C–H stretches of vinyl mercaptan with 4 quanta

In vinyl mercaptan (SMILES C=CS), with the dihedral C–C–S–H near 180°, take 2 C–H bonds that share their C atom, namely those of the CH₂ group, and no other motion. With Δrᵢ a bond's extension and Morse parameters a = 1.92 Å⁻¹, let xᵢ = aᵢΔrᵢ ∈ ℝ, pᵢ = −i∂/∂xᵢ and yᵢ = 1 − exp(−xᵢ). Masses, angles and B3LYP/def2-SVP force constants, rounded, give in cm⁻¹

H = 66.8(p₁² + p₂²) − 4.77p₁p₂ + 38500y₁² + 38100y₂² + 150y₁y₂.

With eigenvalues E₀ ≤ E₁ ≤ … counted by multiplicity, enclose the cluster E₁₀ to E₁₄, in which the bonds share 4 quanta. All claims are about this model, not about experiment.

Bounds, including derived ones and the highest Ritz value, are rounded outwards (lower ones down, upper ones up), and the fraction paid for each cross term is rounded up. Percentages come from the printed numbers.

Uncoupled, the Morse levels are 3207.367(v + ½) − 66.8(v + ½)² for bond 1 and 3190.661(v + ½) − 66.8(v + ½)² for bond 2. In products of those states the cluster's diagonal energies are 14659.7 for |40⟩; 15044.5 for |31⟩; 15161.7 for |22⟩; 15011.1 for |13⟩; 14592.8 for |04⟩. Moving one quantum gives elements such as ⟨40|H|31⟩ = −90.9 and ⟨31|H|22⟩ = −111.8; for harmonic bonds 1 and 2 with a single quantum it would be −2.385·23.94 + 75/23.94 = −54.0, where 23.94 is the geometric mean of √(38500/66.8) and √(38100/66.8). The eigenvalues of this block are the usual local-mode estimate, and are not bounds.

To count levels, pay for each cross term out of its two squares (2|ab| ≤ a² + b²). That leaves 0.964 of the pᵢ² terms and 0.998 of the yᵢ² terms, so H is at least a sum of Morse oscillators with levels 3145.954(v + ½) − 64.3952(v + ½)² for bond 1 and 3129.569(v + ½) − 64.3952(v + ½)² for bond 2. It gives E₁₀ ≥ 14335.9, which is 234 too low. But it has just 15 states with at most 4 quanta, and the lowest of the others, |05⟩, proves E₁₅ ≥ 16821.5.

That is 1552 above the highest Ritz value in those 15 products, 15269.97, so Temple's inequality, with that Ritz vector's variance, gives E₁₄ ≥ 15254.47. For the other levels it would divide by spacings inside the cluster. Lehmann's method needs only the outer gap: if (H − λ)(H − 16821.5) is negative on a j-dimensional space, then E_(15−j) > λ. The table gives the distance between Lehmann's and Ritz's bounds before rounding (but with their floating-point margins), for three levels and for the widest in the cluster, which is also given relative to the cluster's spread of 695.

quanta in the basis | functions | E₀ | E₁₀ | E₁₄ | widest | widest/spread | time
≤ 4 | 15 | 0.00013 | 7.0 | 15 | 15 | 2.2% | 30 ms
≤ 6 | 28 | 2.3×10⁻⁶ | 1.4 | 0.99 | 3.2 | 0.46% | 30 ms
≤ 8 | 45 | 4.5×10⁻⁷ | 0.038 | 0.029 | 0.064 | 0.0092% | 50 ms
≤ 10 | 66 | 4.9×10⁻⁷ | 0.0018 | 0.0012 | 0.0020 | 0.00029% | 50 ms

The best enclosures are 3165.12762 ≤ E₀ ≤ 3165.12763 and the following. The last column is the Ritz state's weight on products with all quanta in one bond, uncertified.

level | enclosure | block's eigenvalue | which is | weight
E₁₀ | [14570.0966, 14570.0985] | 14572.46 | too high | 0.95
E₁₁ | [14635.0545, 14635.0565] | 14637.44 | too high | 0.94
E₁₂ | [14934.1440, 14934.1461] | 14937.30 | too high | 0.06
E₁₃ | [15051.4601, 15051.4621] | 15054.57 | too high | 0.04
E₁₄ | [15265.4618, 15265.4631] | 15268.14 | too high | 0.01

The same calculation encloses the lower clusters. The lowest 2 levels of a cluster span [102.63, 102.64] with 1 quantum, [62.431, 62.432] with 2, [50.226, 50.227] with 3 and [64.956, 64.960] with 4.

Gaps and ratios use the printed bounds unless stated. Intermediate decimals and uncertified values are each rounded from full precision.